Is there a complete gap above band 1 of an oblique lattice with plane group p1?

An atom in the infinite continuum has H = −∇² + V with

V = −0.4 sin x − 0.5 cos y − 0.3 cos(x + y).

The coordinates are the phases bᵢ·r of the cell's reciprocal basis, so ∇² = ∂x² + 0.5∂x∂y + 1.25∂y², with energies in units of ħ²b₁²/2m. Reciprocal vectors G = (h, j) have integer entries, and |G|² = h² + 0.5hj + 1.25j². Bound Δ = min E₂(k) − max E₁(k), over the whole Brillouin zone of the primitive cell. Γ is the point k = 0.

Bounds are rounded outwards (lower ones down, upper ones up), and squared distances are rounded up. Percentages and bounds on Δ come from the printed numbers, unless marked “before rounding” or “by slope”.

Term by term V ≥ −(0.4×1 + 0.5×1 + 0.3×1) = −1.2, and subdividing the cell proves V ≥ v = −1.05. Treated as separate oscillators (uncertified), the wells give Δ ≈ 0.83.

well at (in units of π) | per primitive cell | V | curvatures κ | quanta √(2κ) | lowest level
(0.34, 1.88) | 1 | −1.05 | 0.340, 1.23 | 0.825, 1.57 | 0.15

Symmetry and time reversal leave 1/2 of the zone, a polygon with corners (5/38, −10/19), (−5/38, 10/19), (23/38, −8/19), (15/38, 8/19) and (15/38, −11/19), where |k|² ≤ 35/76. Plane waves up to a cutoff give upper bounds. On the rest H(k) ≥ d(G) = (|G| − |k|max)² − 1.05. If every d exceeds 0.9, subtracting Σ V|G⟩⟨G|V/(d − 0.9) over them (Schur) gives a lower matrix, whose levels below 0.9 are lower bounds at every k. Where a coarse search puts the edges, the two matrices give:

G² up to | waves | least d | E₁ at (1/2, −1/2) | E₂ at (1/2, 0)
4 | 11 | (√4.25 − 0.679)² − 1.05 ≈ 0.86 | ≤ 0.046, no lower bound | ≤ 0.320, no lower bound
7 | 23 | (√8.75 − 0.679)² − 1.05 ≈ 4.1 | [0.02292, 0.02323] | [0.31396, 0.31420]
17 | 51 | (√18.25 − 0.679)² − 1.05 ≈ 11.9 | [0.023063, 0.023065] | [0.314057, 0.314058]

With 51 waves, the symmetry points and corners show that Δ ≤ 0.315 − 0.023 = 0.292:

k | levels for V = 0 | E₁ | E₂
Γ | 0, 1 (×2) | [−0.189, −0.188] | [0.821, 0.822]
(1/2, 0) | 1/4 (×2) | [−0.088, −0.087] | [0.314, 0.315]
(0, 1/2) | 5/16 (×2) | [−0.063, −0.062] | [0.430, 0.431]
(1/2, −1/2) | 7/16 (×2) | [0.023, 0.024] | [0.361, 0.362]
(5/38, −10/19) | 0.33 (×2) | [−0.052, −0.051] | [0.436, 0.437]
(23/38, −8/19) | 0.46 (×3) | [0.006, 0.007] | [0.383, 0.384]

In between, use that H(k) − |k|² is affine in k. Cut the domain into six cells and freeze the lowest state of each centre. Its energy is at least E₁ and convex in k, so the corners prove E₁ ≤ 0.158:

corners | top Ritz value there
(0, 0), (−5/38, 10/19), (15/38, 8/19) | −0.094, 0.027, 0.118
(5/38, −10/19), (0, 0), (5/19, −1/19) | 0.086, −0.172, −0.121
(5/38, −10/19), (23/38, −8/19), (5/19, −1/19) | 0.067, 0.132, −0.087
(5/38, −10/19), (23/38, −8/19), (15/38, −11/19) | 0.014, 0.127, 0.022
(5/19, −1/19), (0, 0), (15/38, 8/19) | −0.131, −0.151, 0.158
(5/19, −1/19), (23/38, −8/19), (15/38, 8/19) | −0.102, 0.140, 0.137

For E₂, cut the domain afresh, and in each cell add to the lower matrix a large multiple of the projector on the centre's lowest state. That has rank one, so the least eigenvalue μ is still at most E₂. For any point c, μ − |k − c|² is concave in k, so its least value at the corners bounds the whole cell. With rounded entries this gives E₂ ≥ 0.102:

corners | μ there | c | squared distance to c | least difference
(0, 0), (−5/38, 10/19), (15/38, 8/19) | 0.819, 0.365, 0.367 | (0.13, 0.47) | 0.324, 0.066, 0.067 | 0.299
(5/38, −10/19), (0, 0), (5/19, −1/19) | 0.314, 0.814, 0.476 | (0.16, −0.41) | 0.020, 0.203, 0.189 | 0.287
(5/38, −10/19), (23/38, −8/19), (5/19, −1/19) | 0.369, 0.271, 0.478 | (0.46, −0.45) | 0.128, 0.025, 0.198 | 0.241
(5/38, −10/19), (23/38, −8/19), (15/38, −11/19) | 0.435, 0.342, 0.375 | (0.45, −0.46) | 0.118, 0.030, 0.025 | 0.312
(5/19, −1/19), (0, 0), (15/38, 8/19) | 0.482, 0.808, 0.383 | (0.35, 0.26) | 0.144, 0.253, 0.039 | 0.338
(5/19, −1/19), (23/38, −8/19), (15/38, 8/19) | 0.446, 0.284, 0.352 | (0.51, −0.03) | 0.065, 0.182, 0.242 | 0.102

Conversely, E₁ ≥ 0.023063 at (1/2, −1/2) and E₂ ≤ 0.314058 at (1/2, 0), so Δ ≤ 0.290995. The slack is the distance to that, as a share of its size. Now bisect the worst cell repeatedly, each half keeping its parent's bound if that is better. Here the corner values and distances aren't rounded. For comparison, the last column uses only that √(E + 1.05) has slope at most 1 in k, with at least as many cells.

cells | max E₁ ≤ | min E₂ ≥ | Δ ≥ | slack | time | Δ ≥, by slope
3 + 3 | 0.228 | −0.053 | −0.281 | 197% | 24 ms | −2.578
6 + 6 | 0.158 | 0.106 | −0.052 | 118% | 67 ms | −1.657
24 + 24 | 0.057 | 0.302 | 0.245 | 16% | 0.3 s | −0.472
100 + 100 | 0.023079 | 0.314056 | 0.290977 | 0.0062% | 1.3 s | 0.036

So 0.290977 ≤ Δ ≤ 0.290995, and the gap is complete. Before rounding, the cutoff's uncertainty in the two levels behind the upper bound makes up 6.2% of this interval. Discarding the cells whose bounds rule them out puts the maximum within 0.019 of (1/2, −1/2) and the minimum within 0.0041 of (1/2, 0), up to symmetry, so the gap is indirect. The oscillator estimate is about 2.9 times the gap.

The same proof at other depths gives:

V scaled by | max E₁ | min E₂ | Δ
0.25 | [0.389, 0.390] | [0.291, 0.292] | [−0.099, −0.097]
0.5 | [0.285, 0.286] | [0.314, 0.315] | [0.028, 0.030]
0.75 | [0.159, 0.161] | [0.321, 0.322] | [0.160, 0.163]
1 | [0.023063, 0.023079] | [0.314056, 0.314058] | [0.290977, 0.290995]

The gap opens between 0.25 and 0.5 times this depth.